Four spinless fermions in a triple well, in one dimension

Four spinless fermions (ħ = m = 1) move in the continuum on the whole line, in the potential v(x) = −5.5 exp(−(x + 2.75)²) − 5.5 exp(−(x + 0.25)²) − 6 exp(−(x − 2.75)²). They have the Gaussian repulsion w(r) = exp(−r²). E is the lowest level, and E′ the second level.

Bounds, including those on v, orbital energies and Onsager's cost, are rounded outwards (lower ones down, upper ones up). Gaps come from the printed numbers.

Cutting the line at ±9 with Neumann conditions can only lower E, and v ≥ −0.001 outside. With one, two, three or four particles out there, their repulsion dropped and the rest bounded as below, the energy is at least −12.622 − 0.001 = −12.623, −8.631 − 2 × 0.001 = −8.633, −4.466 − 3 × 0.001 = −4.469 or −4 × 0.001 = −0.004. So a lower bound for |x| < 9 holds on the whole line, up to −12.623.

Inside the cuts, orbitals 1 to 8 have energies of at least −4.466, −4.168, −4.023, −2.100, −1.845, −1.269, −0.330, −0.002. Dropping w gives E ≥ −4.466 − 4.168 − 4.023 − 2.100 = −14.757.

Onsager: w is positive definite, so the four particles with countercharges 1, 1.1 and 1 at −2.75, −0.25 and 2.75 have energy ≥ 0, self-terms included. In place of their repulsion, v gains w(|x + 2.75|) + 1.1w(|x + 0.25|) + w(|x − 2.75|), at a cost of ½(4 + 1² + 1.1² + 1²)w(0) + 1.1w(2.5) + 1.1w(3) + w(5.5) ≤ 3.608. The new levels inside the cuts give E ≥ −3.617 − 3.304 − 3.113 − 1.510 − 3.608 = −15.152, worse than dropping w.

A preliminary trial state gives E ≤ −14.29. Bazley's inequality w ≥ P[P(w + c)⁻¹P]⁻¹P − c holds for any projection P and shift c > 0. If P keeps the orbital products with energy under the cutoff −14.29 + 6c, all others stay at or above −14.29, and a finite matrix gives the bound. Projected singly, the pairs in the orbitals (1,2,3,4), even or odd under exchange, would trade means for harmonic means:
pair | number | ⟨w⟩ | 1/⟨1/(w + 0.2)⟩ − 0.2
(1,2) odd | 1 | 0.0040 − 0.0016 ≈ 0.0024 | 0.0017
(1,3) odd | 1 | 0.0040 − 0.0012 ≈ 0.0028 | 0.0019
(1,4) odd | 1 | 0.096 − 0.024 ≈ 0.072 | 0.027
(2,3) odd | 1 | 0.380 − 0.348 ≈ 0.032 | 0.018
(2,4) odd | 1 | 0.266 − 0.093 ≈ 0.173 | 0.081
(3,4) odd | 1 | 0.249 − 0.052 ≈ 0.197 | 0.093
First order is about −14.757 + 0.0024 + 0.0028 + 0.072 + 0.032 + 0.173 + 0.197 ≈ −14.278. The cutoff −13.09 keeps three states and gives −14.435. The best trial state's main configurations in the first eight orbitals have these uncertified weights.
orbitals | energy | in that matrix's lowest state | in the best trial state (hard-wall orbitals)
(1,2,3,4) | −4.466 − 4.168 − 4.023 − 2.100 = −14.757 | 0.9993 | 0.9891
(1,2,3,5) | −4.466 − 4.168 − 4.023 − 1.845 = −14.502 | 0.0007 | 0.0066
(1,2,4,6) | −4.466 − 4.168 − 2.100 − 1.269 = −12.003 | left out | 0.0008
(1,2,3,7) | −4.466 − 4.168 − 4.023 − 0.330 = −12.987 | left out | 0.0004
(1,2,3,8) | −4.466 − 4.168 − 4.023 − 0.002 = −12.659 | left out | 0.0004
(1,2,5,6) | −4.466 − 4.168 − 1.845 − 1.269 = −11.748 | left out | 0.0003
(1,2,6,7) | −4.466 − 4.168 − 1.269 − 0.330 = −10.233 | left out | 0.0003
all others | – | under 0.0005 | 0.0021

Rayleigh–Ritz with walls at ±9 gives upper bounds, and gaps are relative to w's effect, 0.463.
c | cutoff | Neumann states | lower | upper | gap | time
0.2 | −13.09 | 3 | −14.44 | −14.27 | 37% | 40 ms
0.3 | −12.49 | 8 | −14.40 | −14.28 | 26% | 50 ms
0.7 | −10.09 | 48 | −14.327 | −14.288 | 8.4% | 70 ms
1 | −8.29 | 133 | −14.308 | −14.291 | 3.7% | 0.10 s
1.5 | −5.29 | 538 | −14.2976 | −14.2937 | 0.84% | 0.27 s
2 | −2.29 | 1483 | −14.2953 | −14.2941 | 0.26% | 1.4 s
At the fixed cutoff −5.29, c = 0.075 gives −14.3211, c = 0.75 gives −14.3004, c = 1.5 gives −14.2976 and c = 1.65 gives only the omitted states' −5.29 − 6 × 1.65 = −15.19. Altogether −14.2953 ≤ E ≤ −14.2941.

The same method encloses the other states.
state | bound without w (inside the cuts) | main orbitals and weight | lower | upper | minus E
second level | −14.502 | (1,2,3,5), 99% | −14.0498 | −14.0485 | [0.2443, 0.2468]
third level | −13.926 | (1,2,3,6), 99% | −13.4650 | −13.4605 | [0.8291, 0.8348]

Other repulsions give:
w | E | E′ − E
0.1 exp(−r²) | [−14.70801, −14.70793] | [0.25413, 0.25430]
0.25 exp(−r²) | [−14.63738, −14.63701] | [0.25205, 0.25284]
0.5 exp(−r²) | [−14.5218, −14.5204] | [0.2483, 0.2512]
1.5 exp(−r²) | [−14.0819, −14.0752] | [0.2352, 0.2491]